Anisotropic Rabi model with a Stark term: bounds on ⟨a†a⟩

A doublet (σz = ±1, σ₊ = σ₋† = |↑⟩⟨↓|) couples to an untruncated oscillator a. In units of a's quantum,
H = a†a + σz − 0.1σz a†a + 0.2(aσ₊ + a†σ₋) + 0.8(a†σ₊ + aσ₋).
Enclose ⟨a†a⟩ in the lowest of the states that H connects to |0,↓⟩ (no quanta).

Bounds are rounded outwards (lower ones down, upper ones up), and pivots are rounded down. Widths come from the printed numbers.

aσ₊ annihilates |0,↓⟩, and a†σ₊ and a†σ₋ alternately generate |0,↓⟩, |1,↑⟩, |2,↓⟩, |3,↑⟩, |4,↓⟩, …. In this chain d(n) = ⟨n|H|n⟩ and β(n) = ⟨n−1|H|n⟩², counting sites from 0.
|2j,↓⟩: d(2j) = 2j − 1 + 0.1(2j) = 2.2j − 1, β(2j) = 0.04(2j).
|2j+1,↑⟩: d(2j+1) = (2j+1) + 1 − 0.1(2j+1) = 1.8j + 1.9, β(2j+1) = 0.64(2j+1).
Thus d = −1, 1.9, 1.2, 3.7, 3.4, 5.5, 5.6, 7.3, … and β = 0, 0.64, 0.08, 1.92, 0.16, 3.2, 0.24, 4.48, ….

The lowest state is a trial state for H + εa†a, whose lowest level therefore obeys E(ε) ≤ E(0) + ε⟨a†a⟩. So E(0) is needed from above, and E(±ε) from below. The state ψ = (100, −26, 4, −1) has Σψ² = 10693 and Σdψ² = −10000 + 1284.4 + 19.2 + 3.7 = −8692.7, and the links subtract 2(2600√0.64 + 104√0.08 + 4√1.92) ≥ 4229.9, so ⟨H⟩ ≤ (−8692.7 − 4229.9)/10693 ≤ −1.2085. Its own value of a†a, (676 + 32 + 3)/10693 ≈ 0.0665, is no bound.

For ε = 0.05, d(2j) = 2.3j − 1 and d(2j+1) = 1.9j + 1.95. For any weight q > 0, a link can lower the energy by at most qψ(n)² + (β/q)ψ(n−1)², by a completed square. So H ≥ diag R, with R(n) = d(n) − q(n) − β(n+1)/q(n+1) and q(0) = 0. The weights q(2j) = 0.64(2j) and q(2j+1) = 0.64(2j+1) give
R(2j) = 2.3j − 1 − 0.64(2j) − 1 = 1.02j − 2,
R(2j+1) = 1.9j + 1.95 − 0.64(2j+1) − 0.0625 = 0.62j + 1.2475.
Beyond site 3, R(n) ≥ R(4) = 0.04 ≥ x = −1.2054, so there the pivots of H − x, eliminated inwards by p(n) = d(n) − x − β(n+1)/p(n+1), are at least q(n). From q(4) = 2.56, rounding down:
p(3): 5.0554 − 0.16/2.56 → 4.9929
p(2): 2.5054 − 1.92/4.9929 → 2.1208
p(1): 3.1554 − 0.08/2.1208 → 3.1176
p(0): 0.2054 − 0.64/3.1176 → 0.0001
All are positive, so E(0.05) ≥ −1.2054.

For ε = −0.05, d(2j) = 2.1j − 1 and d(2j+1) = 1.7j + 1.85. The same q gives R(2j) = 0.82j − 2 and R(2j+1) = 0.42j + 1.1475. Beyond site 3, R(n) ≥ R(4) = −0.36 ≥ x = −1.2121, and from q(4) = 2.56:
p(3): 4.7621 − 0.16/2.56 → 4.6996
p(2): 2.3121 − 1.92/4.6996 → 1.9035
p(1): 3.0621 − 0.08/1.9035 → 3.02
p(0): 0.2121 − 0.64/3.02 → 0.0001
So E(−0.05) ≥ −1.2121.

Hence ⟨a†a⟩ ≥ (−1.2054 + 1.2085)/0.05 = 0.062 and ⟨a†a⟩ ≤ (−1.2085 + 1.2121)/0.05 = 0.072. With more digits in the energies, and ⟨a†a⟩ ≈ 0.0664 as the scale:
last site kept | ε | lower | upper | width/⟨a†a⟩
1 | ±0.1 | 0.02 | 0.74 | 11
1 | ±0.01 | −0.34 | 0.47 | 12
1 | ±0.001 | −3.90 | 4.03 | 119
3 | ±0.1 | 0.0641 | 0.0689 | 0.072
3 | ±0.01 | 0.0655 | 0.0673 | 0.027
3 | ±0.001 | 0.060 | 0.073 | 0.20
6 | ±0.1 | 0.0641 | 0.0688 | 0.071
6 | ±0.01 | 0.06613 | 0.06660 | 0.0071
6 | ±0.001 | 0.066337 | 0.066385 | 7.2e-4

The curvature −E″(0) ≈ 0.046 adds about 0.046|ε| to the width at small ε, while errors in the energies are divided by |ε|. From the row with last site 6 and ε = ±0.001, 0.066337 ≤ ⟨a†a⟩ ≤ 0.066385.